Moments of a positive wave function for a sextic potential in three dimensions

(a) A particle in three dimensions has H = −∇² + V with V = r⁶ + 4r⁴ + r² (ħ²/2m = 1). E₀ is its lowest energy with angular momentum ℓ = 1. Enclose E₀ by the method of Handy and Bessis, with no trial state.
(b) As in (a), with ℓ = 3.

Bounds are rounded outwards (lower ones down, upper ones up). Gaps and percentages come from the rounded numbers as printed.

(a) Writing ψ = rYf(r), with Y a spherical harmonic, makes f a radial function in 5 dimensions, with ∇²f = f″ + 4f′/r and weight r⁴.

The lowest eigenfunction f is positive, so μₙ = (r²ⁿ e^(−r⁴/4 − r²), f) are moments of a positive measure; set μ₀ = 1. Moving H onto the test function gives Eμₙ = (H(r²ⁿ e^(−r⁴/4 − r²)), f), which fixes each next moment.

Eμ₀ = 10μ₀ + 4μ₁ gives μ₁ = (E − 10)/4. Now μ₁ ≥ 0, that is E ≥ 10.

Eμ₁ = −10μ₀ + 18μ₁ + 8μ₂ gives μ₂ = (E² − 28E + 220)/32. By Cauchy–Schwarz, μ₀μ₂ − μ₁² ≥ 0, that is −E² + 12E + 20 ≥ 0. Its real zeros are near −1.48 and 13.4833. It is negative for E ≥ 13.49, so E₀ < 13.49.

Eμ₂ = −28μ₁ + 26μ₂ + 12μ₃ gives μ₃ = (E³ − 54E² + 1172E − 7960)/384. By Cauchy–Schwarz, μ₁μ₃ − μ₂² ≥ 0, that is −E⁴ + 40E³ − 248E² − 2400E + 14000 ≥ 0. Its real zeros are near −7.29, 5.07, 12.9210 and 29.3. It is negative on [10, 12.92], so E₀ > 12.92.

So 12.92 ≤ E₀ ≤ 13.49, a gap of 4.4% of the height above the bottom of the well. Numerically (uncertified) E₀ ≈ 13.074. On the same scale the lower bounds 10.00 and 12.92 miss it by 24% and 1.2%, and the upper by 3.2%.

(b) Writing ψ = r³Yf(r), with Y a spherical harmonic, makes f a radial function in 9 dimensions, with ∇²f = f″ + 8f′/r and weight r⁸.

Eμ₀ = 18μ₀ + 8μ₁ gives μ₁ = (E − 18)/8. Now μ₁ ≥ 0, that is E ≥ 18.

Eμ₁ = −18μ₀ + 26μ₁ + 12μ₂ gives μ₂ = (E² − 44E + 612)/96. By Cauchy–Schwarz, μ₀μ₂ − μ₁² ≥ 0, that is −E² + 20E + 252 ≥ 0. Its real zeros are near −8.76 and 28.762. It is negative for E ≥ 28.8, so E₀ < 28.8.

Eμ₂ = −44μ₁ + 34μ₂ + 16μ₃ gives μ₃ = (E³ − 78E² + 2636E − 30312)/1536. By Cauchy–Schwarz, μ₁μ₃ − μ₂² ≥ 0, that is −E⁴ + 64E³ − 520E² − 17856E + 138672 ≥ 0. Its real zeros are near −15.4, 7.46, 26.6212 and 45.3. It is negative on [18, 26.62], so E₀ > 26.62.

So 26.62 ≤ E₀ ≤ 28.80, a gap of 7.9% of the height above the bottom of the well. Numerically (uncertified) E₀ ≈ 27.502. On the same scale the lower bounds 18.00 and 26.62 miss it by 35% and 3.2%, and the upper by 4.7%.